Sturmian bounds for H₇⁶⁺ as a piece of the triangular lattice

Nuclei 1–7, each of charge 1, are fixed in the xy plane at (0,2), (1,1), (2,0), (3,1), (4,0), (5,1) and (6,2), with x in units of 1 and y in units of √3. An electron in ℝ³, at distances r₁, …, r₇ from them, has H = −½Δ − 1/r₁ − … − 1/r₇ in atomic units. We enclose its ground energy E.

Bounds are rounded outwards (lower ones down, upper ones up), and the ratios Mv/v up for E's lower bound and down for its upper one. Gaps and percentages of −E come from the printed bounds.

The point group C₂v makes the sites within {1,7}, {2,6} and {3,5} equivalent. The table gives the distances Rᵢⱼ, the potential of the other charges Zⱼ, and ⟨H⟩ (rounded up) in each nucleus's own 1s orbital. Distances, overlaps and matrices are shown rounded, but used unrounded.
site | to 1 | to 2 | to 3 | to 4 | to 5 | to 6 | to 7 | Σ Zⱼ/Rᵢⱼ | 1s energy
1 | 0 | 2 | 4 | 3.46 | 5.29 | 5.29 | 6 | 1.58 | −2.05
2 | 2 | 0 | 2 | 2 | 3.46 | 4 | 5.29 | 2.23 | −2.64
3 | 4 | 2 | 0 | 2 | 2 | 3.46 | 5.29 | 2.23 | −2.64
4 | 3.46 | 2 | 2 | 0 | 2 | 2 | 3.46 | 2.58 | −2.96
Site 4 gives E ≤ −2.96, and merging all 7 units of charge gives E ≥ −24.5.

In the inner product of −½Δ + k²/2, k/rᵢ = Σₙ Pᵢₙ/n, where Pᵢₙ projects on the n² Sturmians of shell n about site i (hydrogen orbitals, all with exponent k). So H ≥ −k²/2 exactly when K = Σ ZᵢPᵢₙ/n is at most k (Birman–Schwinger). Past shell N, replacing 1/n by 1/(N+1) raises K and gives a lower bound on E, while replacing it by 0 gives an upper bound. As Σₙ Pᵢₙ = 1, either leaves a finite matrix.

For N = 1, K ≤ 3.5 + ½Σ ZᵢPᵢ₁, and that sum's nonzero eigenvalues are those of Mᵢⱼ = S(Rᵢⱼ)Zⱼ, with the overlap S(R) = (1+kR)e^(−kR). For a positive v, the top one lies between the least and greatest (Mv)ᵢ/vᵢ (Collatz–Wielandt). At k = 4.1, S(2) = 0.0025 and the rest are under 0.0005. With v = 1 the greatest ratio is 1.011. So K ≤ 3.5 + 1.011/2 ≤ 4.1, and E ≥ −8.405.
For the upper bound, K ≥ Σ ZᵢPᵢ₁. At k = 1.55, S(2) = 0.185, S(3.46) = 0.030, S(4) = 0.015, S(5.29) = 0.0025 and S(6) = 0.00094. Here are M, with its columns summed over equivalent sites, and a v:
M | 1,7 | 2,6 | 3,5 | 4 | v | Mv/v
1 | 1.001 | 0.187 | 0.017 | 0.030 | 1 | 2.013
2 | 0.187 | 1.015 | 0.214 | 0.185 | 4 | 1.606
3 | 0.017 | 0.214 | 1.185 | 0.185 | 5 | 1.581
4 | 0.059 | 0.369 | 0.369 | 1 | 6 | 1.563
So K reaches 1.563 ≥ 1.55, and E ≤ −1.20125.

More shells, with k tuned, give these bounds in interval arithmetic. Only functions invariant under C₂v are needed, as the ground state is positive.
N | functions | tail 7/(N+1) | lower | upper | gap/(−E) | time
1 | 4 | 7/2 | −8.02 | −1.23 | 214% | 20 ms
2 | 15 | 7/3 | −4.64 | −1.84 | 88% | 20 ms
3 | 37 | 7/4 | −3.64 | −2.35 | 41% | 20 ms
4 | 73 | 7/5 | −3.36 | −2.69 | 21% | 20 ms
6 | 202 | 1 | −3.21 | −3.03 | 5.7% | 50 ms
8 | 430 | 7/9 | −3.183 | −3.145 | 1.2% | 0.1 s
12 | 1295 | 7/13 | −3.1748 | −3.1656 | 0.29% | 1.5 s
14 | 1988 | 7/15 | −3.1736 | −3.1676 | 0.19% | 3.5 s
From N = 8 to 14 the gap falls like N^−3.3. The upper bound passes site 4's −2.96 by N = 6. An uncertified Ritz calculation in 301 Gaussians gives −3.1714.

A cut only misprices the weight beyond it. Here, uncertified, are the N = 14 trial state's weights ⟨Pᵢₙ⟩ in percent, the Gaussians' ⟨1/rᵢ⟩ = −∂E/∂Zᵢ, and the same derivative of the N = 2 lower bound.
site | n=1 | 2 | 3 | 4 | 5 | 6 | 7 | 8 | n>8 | ⟨1/rᵢ⟩ | at N=2
1 | 0.1 | 0.8 | 3.9 | 11.6 | 21.8 | 26.4 | 19.5 | 8.4 | 7.5 | 0.273 | 0.950
2 | 6.9 | 14.9 | 26.8 | 28.0 | 14.6 | 4.8 | 1.6 | 0.6 | 1.8 | 0.524 | 1.18
3 | 12.0 | 23.9 | 32.2 | 21.9 | 6.1 | 1.6 | 0.7 | 0.4 | 1.2 | 0.638 | 1.35
4 | 37.6 | 35.1 | 19.6 | 5.6 | 0.8 | 0.4 | 0.3 | 0.2 | 0.4 | 0.966 | 1.56
So ⟨−½Δ⟩ ≈ −3.171 + 2×0.273 + 2×0.524 + 2×0.638 + 0.966 ≈ 0.67. Cutting only some sites from 8 shells to 2 drops the lower bound from −3.183 to −3.746 for {1,7} (18% of −E), −3.406 for {2,6} (7.0%), −3.337 for {3,5} (4.9%) and −3.203 for {4} (0.63%).

Changing the charge of {4}, at N = 8:
charge | E
0.25 | [−2.599, −2.557]
0.5 | [−2.769, −2.731]
0.75 | [−2.960, −2.924]
1 | [−3.183, −3.145]
1.25 | [−3.454, −3.403]
1.5 | [−3.789, −3.705]
E is concave in it, with slope −⟨1/r₄⟩. So the chords from 1 to 0.5 and 1.25 prove 0.75 ≤ ⟨1/r₄⟩ ≤ 1.24.